Pair creation of bosons on a hexagon

The a are boson annihilation operators. Enclose the lowest eigenvalue E₀ of
  (a) H = 9a₁†a₁ + 9a₂†a₂ + 9a₃†a₃ + 9a₄†a₄ + 9a₅†a₅ + 9a₆†a₆ + (2a₁a₂ + 2a₁a₆ + 2a₂a₃ + 2a₃a₄ + 2a₄a₅ + 2a₅a₆ + h.c.)
  (b) H = 5a₁†a₁ + 6a₂†a₂ + 5a₃†a₃ + 6a₄†a₄ + 5a₅†a₅ + 6a₆†a₆ + (2a₁a₂ + 2a₁a₆ + 2a₂a₃ + 2a₃a₄ + 2a₄a₅ + 2a₅a₆ + h.c.)
  (c) H = 16a₁†a₁ + 16a₂†a₂ + 16a₃†a₃ + 16a₄†a₄ + 16a₅†a₅ + 16a₆†a₆ + (3a₁a₂ + 3a₁a₆ + 3a₂a₃ + 3a₃a₄ + 3a₄a₅ + 3a₅a₆ + h.c.)

Bounds are rounded outwards (lower ones down, upper ones up). Percentages come from the rounded numbers as printed.

(a) Write |A|² for A†A, and share each pair term between the squares of its two sites:
  |8a₁ + a₂† + a₆†|² = 2 + 64a₁†a₁ + a₂†a₂ + a₆†a₆ + (8a₁a₂ + 8a₁a₆ + a₆†a₂ + h.c.)
  |a₁† + 8a₂ + a₃†|² = 2 + a₁†a₁ + 64a₂†a₂ + a₃†a₃ + (8a₁a₂ + a₃†a₁ + 8a₂a₃ + h.c.)
  |a₂† + 8a₃ + a₄†|² = 2 + a₂†a₂ + 64a₃†a₃ + a₄†a₄ + (8a₂a₃ + a₄†a₂ + 8a₃a₄ + h.c.)
  |a₃† + 8a₄ + a₅†|² = 2 + a₃†a₃ + 64a₄†a₄ + a₅†a₅ + (8a₃a₄ + a₅†a₃ + 8a₄a₅ + h.c.)
  |a₄† + 8a₅ + a₆†|² = 2 + a₄†a₄ + 64a₅†a₅ + a₆†a₆ + (8a₄a₅ + a₆†a₄ + 8a₅a₆ + h.c.)
  |a₁† + a₅† + 8a₆|² = 2 + a₁†a₁ + a₅†a₅ + 64a₆†a₆ + (a₅†a₁ + 8a₁a₆ + 8a₅a₆ + h.c.)
Subtracting these from H with weights 1/8, 1/8, 1/8, 1/8, 1/8, 1/8 leaves R, where
  8R = −12 + 6a₁†a₁ + 6a₂†a₂ + 6a₃†a₃ + 6a₄†a₄ + 6a₅†a₅ + 6a₆†a₆ − (a₃†a₁ + a₅†a₁ + a₄†a₂ + a₆†a₂ + a₅†a₃ + a₆†a₄ + h.c.).
Its quadratic part is diagonally dominant, hence nonnegative, so E₀ ≥ −3/2 = −1.5.

For an upper bound, take (10 − a₁†a₂† − a₁†a₆† − a₂†a₃† − a₃†a₄† − a₄†a₅† − a₅†a₆†)|0⟩. With amplitudes v₀ and vᵢⱼ, pair couplings g and frequencies ω, the energy is 2v₀Σ gᵢⱼvᵢⱼ + Σ (ωᵢ + ωⱼ)vᵢⱼ² over the squared norm. So ⟨H⟩ = [20·(−12) + 18 + 18 + 18 + 18 + 18 + 18]/106 = −66/53 ≤ −1.2452.

Hence −1.5 ≤ E₀ ≤ −1.2452, a gap of 20% of the trial energy's depth below the vacuum (at 0). Numerically (uncertified) E₀ ≈ −1.3878, so the upper bound has 56% of the slack.

(b) Take
  |4a₁ + a₂† + a₆†|² = 2 + 16a₁†a₁ + a₂†a₂ + a₆†a₆ + (4a₁a₂ + 4a₁a₆ + a₆†a₂ + h.c.)
  |a₁† + 5a₂ + a₃†|² = 2 + a₁†a₁ + 25a₂†a₂ + a₃†a₃ + (5a₁a₂ + a₃†a₁ + 5a₂a₃ + h.c.)
  |a₂† + 4a₃ + a₄†|² = 2 + a₂†a₂ + 16a₃†a₃ + a₄†a₄ + (4a₂a₃ + a₄†a₂ + 4a₃a₄ + h.c.)
  |a₃† + 5a₄ + a₅†|² = 2 + a₃†a₃ + 25a₄†a₄ + a₅†a₅ + (5a₃a₄ + a₅†a₃ + 5a₄a₅ + h.c.)
  |a₄† + 4a₅ + a₆†|² = 2 + a₄†a₄ + 16a₅†a₅ + a₆†a₆ + (4a₄a₅ + a₆†a₄ + 4a₅a₆ + h.c.)
  |a₁† + a₅† + 5a₆|² = 2 + a₁†a₁ + a₅†a₅ + 25a₆†a₆ + (a₅†a₁ + 5a₁a₆ + 5a₅a₆ + h.c.)
Subtracting these from H with weights 1/4, 1/5, 1/4, 1/5, 1/4, 1/5 leaves R, where
  20R = −54 + 12a₁†a₁ + 10a₂†a₂ + 12a₃†a₃ + 10a₄†a₄ + 12a₅†a₅ + 10a₆†a₆ − (4a₃†a₁ + 4a₅†a₁ + 5a₄†a₂ + 5a₆†a₂ + 4a₅†a₃ + 5a₆†a₄ + h.c.).
Its quadratic part is diagonally dominant, hence nonnegative, so E₀ ≥ −27/10 = −2.7.

For an upper bound, take (13 − 2a₁†a₂† − 2a₁†a₆† − 2a₂†a₃† − 2a₃†a₄† − 2a₄†a₅† − 2a₅†a₆†)|0⟩. So ⟨H⟩ = [26·(−24) + 11·4 + 11·4 + 11·4 + 11·4 + 11·4 + 11·4]/193 = −360/193 ≤ −1.8652.

Hence −2.7 ≤ E₀ ≤ −1.8652, a gap of 45% of the trial energy's depth below the vacuum (at 0). Numerically E₀ ≈ −2.4781, so the upper bound has 73% of the slack.

(c) Take
  |10a₁ + a₂† + a₆†|² = 2 + 100a₁†a₁ + a₂†a₂ + a₆†a₆ + (10a₁a₂ + 10a₁a₆ + a₆†a₂ + h.c.)
  |a₁† + 10a₂ + a₃†|² = 2 + a₁†a₁ + 100a₂†a₂ + a₃†a₃ + (10a₁a₂ + a₃†a₁ + 10a₂a₃ + h.c.)
  |a₂† + 10a₃ + a₄†|² = 2 + a₂†a₂ + 100a₃†a₃ + a₄†a₄ + (10a₂a₃ + a₄†a₂ + 10a₃a₄ + h.c.)
  |a₃† + 10a₄ + a₅†|² = 2 + a₃†a₃ + 100a₄†a₄ + a₅†a₅ + (10a₃a₄ + a₅†a₃ + 10a₄a₅ + h.c.)
  |a₄† + 10a₅ + a₆†|² = 2 + a₄†a₄ + 100a₅†a₅ + a₆†a₆ + (10a₄a₅ + a₆†a₄ + 10a₅a₆ + h.c.)
  |a₁† + a₅† + 10a₆|² = 2 + a₁†a₁ + a₅†a₅ + 100a₆†a₆ + (a₅†a₁ + 10a₁a₆ + 10a₅a₆ + h.c.)
Subtracting these from H with weights 3/20, 3/20, 3/20, 3/20, 3/20, 3/20 leaves R, where
  20R = −36 + 14a₁†a₁ + 14a₂†a₂ + 14a₃†a₃ + 14a₄†a₄ + 14a₅†a₅ + 14a₆†a₆ − (3a₃†a₁ + 3a₅†a₁ + 3a₄†a₂ + 3a₆†a₂ + 3a₅†a₃ + 3a₆†a₄ + h.c.).
Its quadratic part is diagonally dominant, hence nonnegative, so E₀ ≥ −9/5 = −1.8.

For an upper bound, take (11 − a₁†a₂† − a₁†a₆† − a₂†a₃† − a₃†a₄† − a₄†a₅† − a₅†a₆†)|0⟩. So ⟨H⟩ = [22·(−18) + 32 + 32 + 32 + 32 + 32 + 32]/127 = −204/127 ≤ −1.6062.

Hence −1.8 ≤ E₀ ≤ −1.6062, a gap of 12% of the trial energy's depth below the vacuum (at 0). Numerically E₀ ≈ −1.7351, so the upper bound has 67% of the slack.